C₈⁴⁷⁺ as a cube: a lower bound from the local energy, built term by term

An electron moves around these fixed nuclei, with positions (x, y, z) in bohr:
  1: charge 6 at (0.14, 0.14, 0.14)
  2: charge 6 at (−0.14, 0.14, 0.14)
  3: charge 6 at (−0.14, −0.14, 0.14)
  4: charge 6 at (0.14, −0.14, 0.14)
  5: charge 6 at (0.14, 0.14, −0.14)
  6: charge 6 at (−0.14, 0.14, −0.14)
  7: charge 6 at (−0.14, −0.14, −0.14)
  8: charge 6 at (0.14, −0.14, −0.14)
E is the ground-state energy. In atomic units, without the constant repulsion between the nuclei, H = −∇²/2 + V, where V is the sum over the nuclei of −(charge)/(distance from the nucleus). Write Δ for ∇².
A variational calculation with many Gaussians gives E ≈ −165.61 (computed). The task is to prove a lower bound without a basis set.

Terms that are alike share a coefficient, and are written as sums:
  Σ is over all the nuclei
  Σ_K is over the pairs (1, 2), (1, 4), (1, 5), (2, 3), (2, 6), (3, 4), (3, 7), (4, 8), (5, 6), (5, 8), (6, 7) and (7, 8), 0.28 apart
  Σ_L is over the pairs (1, 3), (1, 6), (1, 8), (2, 4), (2, 5), (2, 7), (3, 6), (3, 8), (4, 5), (4, 7), (5, 7) and (6, 8), 0.40 apart
  Σ_M is over the pairs (1, 7), (2, 8), (3, 5) and (4, 6), 0.48 apart
  Σ_T is over the triples (1, 2, 3), (1, 2, 6), (1, 4, 3), (1, 4, 8), (1, 5, 6), (1, 5, 8), (2, 1, 4), (2, 1, 5), (2, 3, 4), (2, 3, 7), (2, 6, 5), (2, 6, 7), (3, 2, 6), (3, 4, 8), (3, 7, 6), (3, 7, 8), (4, 1, 5), (4, 3, 7), (4, 8, 5), (4, 8, 7), (5, 6, 7), (5, 8, 7), (6, 5, 8) and (6, 7, 8)
  Σ_U is over the triples (1, 3, 6), (1, 3, 8), (1, 6, 8), (2, 4, 5), (2, 4, 7), (2, 5, 7), (3, 6, 8) and (4, 5, 7)
Inside a sum, a, b and d are the electron's distances from the first, second and third nucleus. So |∇a| = 1 and Δa = 2/a, and c = ∇a·∇b is the cosine of the angle between the directions to the two nuclei. Also r² = x² + y² + z².

The local energy of φ = exp(−S) is
  W = Hφ/φ = V + ΔS/2 − |∇S|²/2.
For any state ψ, integration by parts gives ⟨ψ|H − W|ψ⟩ = ∫|∇ψ − ψ∇φ/φ|²/2 ≥ 0, so E ≥ inf W (Barta's inequality). Here S must be finite inside the region. It may have cusps, but no kink across a surface, which would add a delta function to W. W is concave in the coefficients of S, so optimizing them is a convex problem with one constraint for each configuration, and only a few constraints are active. Adding a multiple of f to S changes W at the rate Δf/2 − ∇S·∇f. It can raise the best bound by at most its coefficient times the sum of these rates, weighted by the active constraints' Lagrange multipliers. Limits are for ε → 0⁺. Where W diverges, the constraint is that its leading coefficient is not negative, and the rates are those of that coefficient. The rates use the printed coefficients. Multipliers and optimized values are only computed. The multipliers add up to 1, apart from those where W diverges, and negligible ones are left out. “Proved” means that W ≥ the bound was verified for all configurations by interval arithmetic on boxes, with 1/r as a coordinate far away, and with each pole bounded through its coefficient. Proved bounds are rounded down, and the gaps and their percentages come from the bounds and E as printed.

Start with S = α Σ(a), a product of orbitals on all the nuclei. W's poles at the nuclei must not be negative, so α ≥ 6. But far away all the ∇a are parallel, so |∇S|² tends to at least 2304, and the best bound is only −1152. S needs each cusp only near its own nucleus.

Each new term comes from a scan of simple ones, with additive constants sized from the variational calculation. Every candidate in turn is added, with all the coefficients roughly optimized, and one is picked by how close its bound comes to the computed E, with a penalty for a long formula. The other candidates shown are sampled afterwards, favouring those that gain, but leaving out any that beat it or nearly tie. Pairs of the candidates shown are tried too, though some may be skipped. A pair is kept only if it looks clearly better than those tried that include the term picked and have no tiny coefficient. The search also tries dropping a term that it added earlier. These tries are reported only when they are adopted.

Round 1. About 100 candidates are tried for a term βf, including these:
  f = Σ(a²/(0.2 + a)), Δf = Σ(6/(0.2 + a) − 6a/(0.2 + a)² + 2a²/(0.2 + a)³).
  f = Σ_L((a − b)²/(a + b)²), Δf = Σ_L(4(a − b)/(a(a + b)²) − 4(a − b)/(b(a + b)²) + 4(1 − c)/(a + b)² − 4(a − b)²/(a(a + b)³) − 4(a − b)²/(b(a + b)³) + 12(1 + c)(a − b)²/(a + b)⁴).
  f = Σ_T(1/(a + b + d)).
  f = Σ_U(ln(a² + b² + d²)).
  f = Σ_M(1/(a + b)), Δf = Σ_M(−2/(a(a + b)²) − 2/(b(a + b)²) + 4(1 + c)/(a + b)³).
  f = ln(Σ(exp(−8a))), for which, with m for the sum, ∇m = Σ((−8 exp(−8a))∇a), Δm = Σ((64 − 16/a) exp(−8a)) and Δf = Δm/m − |∇m|²/m².
With all the coefficients optimized again:
  f | best β | bound
  Σ(a²/(0.2 + a)) | −11 | −183
  Σ_L((a − b)²/(a + b)²) | −0.26 | −195
  Σ_T(1/(a + b + d)) | −0.45 | −297
  Σ_U(ln(a² + b² + d²)) | no gain (meaning under about 1% of what is left to gain)
  Σ_M(1/(a + b)) | −2.4 | −379
  ln(Σ(exp(−8a))) | −1.0 | −171
Keep ln(Σ(exp(−8a))), so that S = α Σ(a) + β ln(Σ(exp(−8a))).
With β = −1.02 and α = 0.8, E ≥ −170.7 is proved, which leaves a gap of 5.1 to the computed E.
At the optimum, the active constraints are:
  (1) (0, 0, 0), 0.24 from nuclei 1, 2, 3, 4, 5, 6, 7 and 8: multiplier 0.6
  (2) (0.173, 0.173, 0.173), 0.057 from nucleus 1: multiplier 0.4

Round 2. About 80 candidates are tried for a term γf, including these:
  f = Σ_K((a − b)²/(a + b)²), Δf = Σ_K(4(a − b)/(a(a + b)²) − 4(a − b)/(b(a + b)²) + 4(1 − c)/(a + b)² − 4(a − b)²/(a(a + b)³) − 4(a − b)²/(b(a + b)³) + 12(1 + c)(a − b)²/(a + b)⁴).
  f = Σ_L(ln(a² + b²)), Δf = Σ_L(12/(a² + b²) − 4a²/(a² + b²)² − 4b²/(a² + b²)² − 8abc/(a² + b²)²).
  f = Σ_M((a − b)²/(a + b)²), Δf = Σ_M(4(a − b)/(a(a + b)²) − 4(a − b)/(b(a + b)²) + 4(1 − c)/(a + b)² − 4(a − b)²/(a(a + b)³) − 4(a − b)²/(b(a + b)³) + 12(1 + c)(a − b)²/(a + b)⁴).
  f = Σ_K(1/(a² + b²)), Δf = Σ_K(−12/(a² + b²)² + 8a²/(a² + b²)³ + 8b²/(a² + b²)³ + 16abc/(a² + b²)³).
  f = Σ_K(ln(0.03 + (a − b)²)), Δf = Σ_K(4(a − b)/(a(0.03 + (a − b)²)) − 4(a − b)/(b(0.03 + (a − b)²)) + 4(1 − c)/(0.03 + (a − b)²) + 8(a − b)²(c − 1)/(0.03 + (a − b)²)²).
One more from the sample is left out, because its weighted sum of rates is unreliable.
With all the coefficients optimized again:
  f | rates at (1), (2) | weighted sum | best γ | bound
  Σ_K((a − b)²/(a + b)²) | 68, 17 | 48 | 0.017 | −169.8
  Σ_L(ln(a² + b²)) | 480, −480 | 96 | 0.020 | −169.1
  Σ_M((a − b)²/(a + b)²) | 68, 1.4 | 41 | 0.055 | −168.9
  Σ_K(1/(a² + b²)) | −580, 3100 | 890 | 0.0013 | −169.4
  Σ_K(ln(0.03 + (a − b)²)) | 530, −280 | 210 | 0.025 | −167.9
Keep Σ_K(ln(0.03 + (a − b)²)), so that S = α Σ(a) + β ln(Σ(exp(−8a))) + γ Σ_K(ln(0.03 + (a − b)²)).
With γ = 0.024, β = −1.2 and α = 0.597, E ≥ −168 is proved, which leaves a gap of 2.4.
At the optimum, the active constraints are:
  (1) (0.066, 0.068, 0.065), 0.13 from nucleus 1: multiplier 0.65
  (2) (0.18, 0.18, 0.18), 0.069 from nucleus 1: multiplier 0.35

Round 3. About 80 candidates are tried for a term δf, including these:
  f = Σ_T(abd/(a + b + d)²).
  f = ln(Σ(1/(0.3 + a))), for which, with m for the sum, ∇m = Σ((−1/(0.3 + a)²)∇a), Δm = Σ(2/(0.3 + a)³ − 2/(a(0.3 + a)²)) and Δf = Δm/m − |∇m|²/m².
  f = Σ_K(1/(0.03 + ab)), Δf = Σ_K(−2a/(b(0.03 + ab)²) − 2b/(a(0.03 + ab)²) − 2c/(0.03 + ab)² + 2a²/(0.03 + ab)³ + 2b²/(0.03 + ab)³ + 4abc/(0.03 + ab)³).
  f = Σ_U(1/(a + b + d)).
  f = Σ_M(1/(0.1 + ab)), Δf = Σ_M(−2a/(b(0.1 + ab)²) − 2b/(a(0.1 + ab)²) − 2c/(0.1 + ab)² + 2a²/(0.1 + ab)³ + 2b²/(0.1 + ab)³ + 4abc/(0.1 + ab)³).
  f = Σ_K(ln(a + b)), Δf = Σ_K(2/(a(a + b)) + 2/(b(a + b)) − 2(1 + c)/(a + b)²).
  f = Σ_M((a − b)²), Δf = Σ_M(12 − 4a/b − 4b/a − 4c).
With all the coefficients optimized again:
  f | rates at (1), (2) | weighted sum | best δ | bound
  Σ_T(abd/(a + b + d)²) | 4.8, −16 | −2.5 | −0.50 | −167.49
  ln(Σ(1/(0.3 + a))) | −4.6, 9.8 | 0.44 | 2.3 | −167.01
  Σ_K(1/(0.03 + ab)) | −1200, 4100 | 660 | 0.0010 | −167.35
  Σ_U(1/(a + b + d)) | −130, 180 | −22 | −0.0029 | −167.89
  Σ_M(1/(0.1 + ab)) | −180, 430 | 34 | 0.026 | −167.17
  Σ_K(ln(a + b)) | 140, −270 | −3.5 | −0.086 | −167.59
  Σ_M((a − b)²) | 9.2, −10 | 2.5 | 0.062 | −167.86
Keep ln(Σ(1/(0.3 + a))), so that S = α Σ(a) + β ln(Σ(exp(−8a))) + γ Σ_K(ln(0.03 + (a − b)²)) + δ ln(Σ(1/(0.3 + a))).
With δ = 2.29, γ = 0.02, β = −1.31 and α = 0.975, E ≥ −167.08 is proved, which leaves a gap of 1.5.

So far, S = 0.975 Σ(a) − 1.31 ln(Σ(exp(−8a))) + 0.02 Σ_K(ln(0.03 + (a − b)²)) + 2.29 ln(Σ(1/(0.3 + a)))
gives E ≥ −167.08. The gap is 0.89% of the binding energy, −E.

The search went further. Those steps are left out, as each gained little or was not proved, but they did lead to a better bound. The best one proved is E ≥ −166.94, which leaves a gap of 1.3, and comes from
  S = 0.966 Σ(a) − 1.318 ln(Σ(exp(−8a))) + 0.022 Σ_K(ln(0.03 + (a − b)²)) + 2.3 ln(Σ(1/(0.3 + a))) + 0.00014/(0.01 + r²).